Magnetization steps of spins 1/2 and 3/2 on a pair of 5-rings joined through a linking site

Sites 1, 6, 11 have spin s = 1/2; sites 2, 3, 4, 5, 7, 8, 9, 10 have spin s = 3/2. H = Σ J Sᵢ·Sⱼ over 12 bonds:
J = 2 on 2–3, 3–4, 4–5, 7–8, 8–9, 9–10
J = 1 on 1–2, 1–5, 1–11, 6–7, 6–10, 6–11
Bound the lowest energy E(S) of each total spin. With M the total Sᶻ, which M are provably the ground state's in H − hM?

Bounds on E(S) are rounded outwards (lower ones down, upper ones up), and the largest ε is rounded up. Gaps, steps and percentages come from the printed numbers.

The polarized state has E(27/2) = 4×0.75 + 2×0.25 + 6×4.5 = 30.5. A magnon Σ uᵢS⁻ᵢ lowers this by ε if εuᵢ = Σⱼ J sⱼ(uᵢ − uⱼ). Here Σⱼ J sⱼ is 3.5 on {1,2,5,6,7,10}, 6 on {3,4,8,9} and 1 on {11}, which leads to ε(ε² − (25/2)ε + 45/2)²(ε³ − 10ε² + (91/4)ε − 3/4)(ε³ − 11ε² + (129/4)ε − 81/4) = 0. The largest ε is the top root of ε² − (25/2)ε + 45/2, just under 10.3198 (2-fold). With each spin split into 2s spins 1/2, magnons are bosons whose hard cores and SᶻSᶻ repulsion (J > 0) only raise the energy, so E(27/2 − k) ≥ 30.5 − 10.3198k, and ε is the saturation field.

For S = 23/2, split H − 11M into solvable pieces, whose minima add up to a lower bound. S(A) sums the spins on the sites A, and a ⊗ b → c gives the sizes of two spins and of their sum. M′ is a piece's own M:
  S₂·S₃ − 3M′ is least at 3/2 ⊗ 3/2 → 2: −0.75 − 3×2 = −6.75; likewise S₄·S₅, S₇·S₈ and S₉·S₁₀
  S₁·S(2,5) − 4M′ is least at 1/2 ⊗ 3 → 7/2: 1.5 − 4×(7/2) = −12.5; likewise S₆·S(7,10)
  S₃·S(2,4) − 4M′ is least at 3/2 ⊗ 3 → 7/2: 0 − 4×(7/2) = −14; likewise S₄·S(3,5), S₈·S(7,9) and S₉·S(8,10)
  S₁₁·S(1,6) − 3M′ is least at 1/2 ⊗ 1 → 3/2: 0.5 − 3×(3/2) = −4
Bonds in several pieces get their full J: 2×1 = 2 on 2–3, 3–4 (and bonds equivalent by symmetry). The pieces' fields total 4 + 3 = 7 on 1, 6; 2×4 + 3 = 11 on 2, 3, 4, 5, 7, 8, 9, 10; 3 on 11. The field missing on single spins costs at most 2×4×(1/2) + 8×(1/2) = 8. The sum is −4×6.75 − 2×12.5 − 4×14 − 4 − 8 = −120, so at M = S, E(S) ≥ −120 + 11S.

A moment bound minimizes ⟨H⟩ requiring only ⟨O†O⟩ ≥ 0 for spin polynomials O of a given degree (at degree 3, scalars and vectors on connected sites), and that S² acts as S(S+1) in the moments used. From degree 2 it also uses two facts about a sector's lowest state: ⟨[H, Sᵢ·Sⱼ×Sₖ]⟩ = 0, and ⟨[O, [H, O]]⟩ ≥ 0 for O = Σ c Sᵢ·Sⱼ. At S = 23/2 the sizes are 15 (<0.1 s), 257 (0.2 s) and 498 (0.4 s) moments. Certified bounds on E(S), with the pieces retuned for each S:
S | multiplets | magnons ≥ | pieces ≥ | degree 1 ≥ | degree 2 ≥ | degree 3 ≥ | trial ≤
25/2 | 10 | 20.180 | 18.500 | −1.772 | 19.627 | 20.171 | 20.181
23/2 | 52 | 9.860 | 6.500 | −9.535 | 9.776 | 9.860 | 9.861
21/2 | 190 | −0.460 | −3.500 | −16.352 | 0.943 | 1.072 | 1.582
19/2 | 545 | −10.780 | −13.500 | −22.262 | −6.876 | −6.701 | −6.698
17/2 | 1292 | −21.099 | −19.500 | −27.320 | −13.690 | −13.472 | −12.972
15/2 | 2608 | −31.419 | −25.500 | −31.748 | −19.521 | −19.261 | −19.246
13/2 | 4564 | −41.739 | −31.500 | −35.652 | −24.400 | −24.101 | −23.632
11/2 | 6989 | −52.059 | −36.929 | −39.033 | −28.373 | −28.049 | −28.018
9/2 | 9390 | −62.379 | −39.500 | −41.892 | −31.600 | −31.208 | −30.968
7/2 | 11,012 | −72.698 | −40.591 | −44.230 | −34.268 | −33.898 | −33.646
5/2 | 11,066 | −83.018 | −41.682 | −46.040 | −36.339 | −36.086 | −35.731
3/2 | 9069 | −93.338 | −42.700 | −47.163 | −37.727 | −37.557 | −37.539
1/2 | 5128 | −103.658 | −43.000 | −47.587 | −38.320 | −38.063 | −37.934

Relative to the spectrum's width, about 30.5 + 37.934 = 68.434, the worst gaps to the trial energies are 96.0% for magnons (at S = 1/2), 13% for pieces (at S = 11/2), 32% for degree 1 (at S = 25/2), 1.1% for degree 2 (at S = 13/2) and 0.75% for degree 3 (at S = 21/2).

M = S is lowest wherever its trial energy − hS is below the lower bound − hS′ of every other spin S′. That proves these steps below saturation:
  M = 1/2 between h = 0 and −37.557 + 37.934 = 0.377
  M = 3/2 between h = −37.539 + 38.063 = 0.524 and −36.086 + 37.539 = 1.453
  M = 5/2 between h = −35.731 + 37.557 = 1.826 and −33.898 + 35.731 = 1.833
  M = 11/2 between h = −28.018 + 31.208 = 3.19 and −24.101 + 28.018 = 3.917
  M = 15/2 between h = −19.246 + 24.101 = 4.855 and −13.472 + 19.246 = 5.774
  M = 19/2 between h = −6.698 + 13.472 = 6.774 and 1.072 + 6.698 = 7.77
  M = 23/2 between h = 9.861 − 1.072 = 8.789 and 20.18 − 9.861 = 10.319
The widest of these, at 23/27 of the full M, spans 15% of the saturation field. The table leaves M = 7/2, 9/2, 13/2, 17/2, 21/2 and 25/2 undecided.